Bounds on the magnetization curve of the spin-1 Heisenberg antiferromagnet on the triangular lattice with third-neighbour bonds, J = (1, 1)

Spins 1 sit on the infinite triangular lattice with third-neighbour bonds. Its 2D cell has one site (A), and A(1,0) is A shifted by (1,0) cells. Each cell's six bonds form two symmetry classes:
class 1, J₁ = 1: A–A(1,0), A–A(0,1), A–A(1,−1) (first neighbours, making a connected net)
class 2, J₂ = 1: A–A(2,0), A–A(0,2), A–A(2,−2) (third neighbours, making separate nets)
H = Σ J Sᵢ·Sⱼ − h Σ Sᶻᵢ counts each bond once, with ħ = 1. Bound the ground-state energy per site e at every h ≥ 0, and the field h* at which all spins become polarized.

Decimal bounds and ranges are rounded outwards (lower ends down, upper ends up). Gaps come from the rounded bounds.

Let c₁, c₂ be the mean of ⟨S·S⟩ over each class, and m that of ⟨Sᶻ⟩. Then e = 3c₁ + 3c₂ − hm. A piece with total spin T has Tᶻ ≤ T, so any rising line under its levels, plotted against T, is an operator inequality in Tᶻ. Averaged over the piece's symmetry copies, it holds for these means in any state. S₁, S₂, … are a piece's spins as listed, and a sum of spins shares its letter with its quantum number.

The bond A–A(1,0) has levels −2, −1, 1 at T = 0, 1, 2, so c₁ ≥ max[−2, 2m − 2, 4m − 3].
The bond A–A(2,0) likewise gives c₂ ≥ max[−2, 2m − 2, 4m − 3].
(a) On the triangle {A, A(2,0), A(0,2)}, T = S₁+S₂+S₃ gives S₁·S₂ + S₁·S₃ + S₂·S₃ = (1/2)T(T+1) − 3. Its lowest level for each T is −3, −2, 0, 3 at T = 0, 1, 2, 3, and Tᶻ averages to 3m. So
  3c₂ ≥ max[−3, 3m − 3, 6m − 4, 9m − 6].
(b) The triangle {A, A(1,0), A(0,1)} has the levels of (a), and Tᶻ averages to 3m. So
  3c₁ ≥ max[−3, 3m − 3, 6m − 4, 9m − 6].
(c) On the square pyramid {A, A(1,0), A(0,2), A(0,1), A(2,0)}, K = S₂+S₃, L = S₄+S₅, M = K+L and T = S₁+M give 2S₁·M + K·L = T(T+1) − (1/2)M(M+1) − (1/2)L(L+1) − (1/2)K(K+1) − 2. Its lowest level for each T is −9, −9, −8, −6, 2, 12 at T = 0, 1, 2, 3, 4, 5, and Tᶻ averages to 5m. So
  7c₁ + 5c₂ ≥ max[−9, 5m − 10, 10m − 12, 40m − 30, 50m − 38].

Minimizing e under these, with c₁ ≤ 1, c₂ ≤ 1 and |m| ≤ 1, gives a broken line:
h | optimal c₁, c₂ | optimal m | e ≥
0 to 6/7 | −4/7, −1 | 0 | −33/7
6/7 to 3 | −5/7, −4/5 | 1/5 | −159/35 − (1/5)h
3 to 6 | −5/7, −5/7 | 2/7 | −30/7 − (2/7)h
6 to 12 | −2/3, −2/3 | 1/3 | −4 − (1/3)h
12 to 18 | 0, 0 | 2/3 | −(2/3)h
above 18 | 1, 1 | 1 | 6 − h
As e is concave in h, and its slope is at least −1, only the corners need proof, each by a positive combination of the inequalities. For example:
  h = 0: e = (6/7)c₂ + (3/7)(7c₁ + 5c₂) ≥ −6/7 − 27/7 = −33/7
  h = 6: e = 3(c₂ − m) + 3(c₁ − m) ≥ −3 − 3 = −6
  h = 18: e = 3(c₂ − 3m) + 3(c₁ − 3m) ≥ −6 − 6 = −12

Trial states give upper bounds. In the cone state the spins have an azimuth advancing by 120° and 240° per cell along the axes, and one polar angle θ. So e ≤ −3 sin²θ + 6 cos²θ − h cos θ, which is least at cos θ = (1/18)h, up to 1.
State 1 has all spins up: c₁ = 1, c₂ = 1 and m = 1, so e ≤ 6 − h.

The pieces are added one at a time below. Gaps are relative to 3.000, the size of the trial energy at h = 0. The last column is what the inequalities allow once e is at most the trial energy, before that is rounded.
h | e ≥ from bonds | with (a) | with (b) | with (c) | e ≤ | gap | m over its saturated value
0 | −12.000 | −9.000 | −6.000 | −4.715 | −3.000 (cone) | 57% | ≤ 0.42
5 | −12.000 | −9.000 | −6.000 | −5.715 | −3.694 (cone) | 67% | ≤ 0.62
10 | −12.000 | −9.334 | −7.334 | −7.334 | −5.777 (cone) | 52% | 0.11 to 0.78
15 | −13.500 | −11.500 | −10.000 | −10.000 | −9.250 (cone) | 25% | 0.41 to 0.92

Above h = 18 the lower bound equals the polarized state's energy, so h* ≤ 18. The cone is lower than that state up to h = 18. So h* = 18 exactly.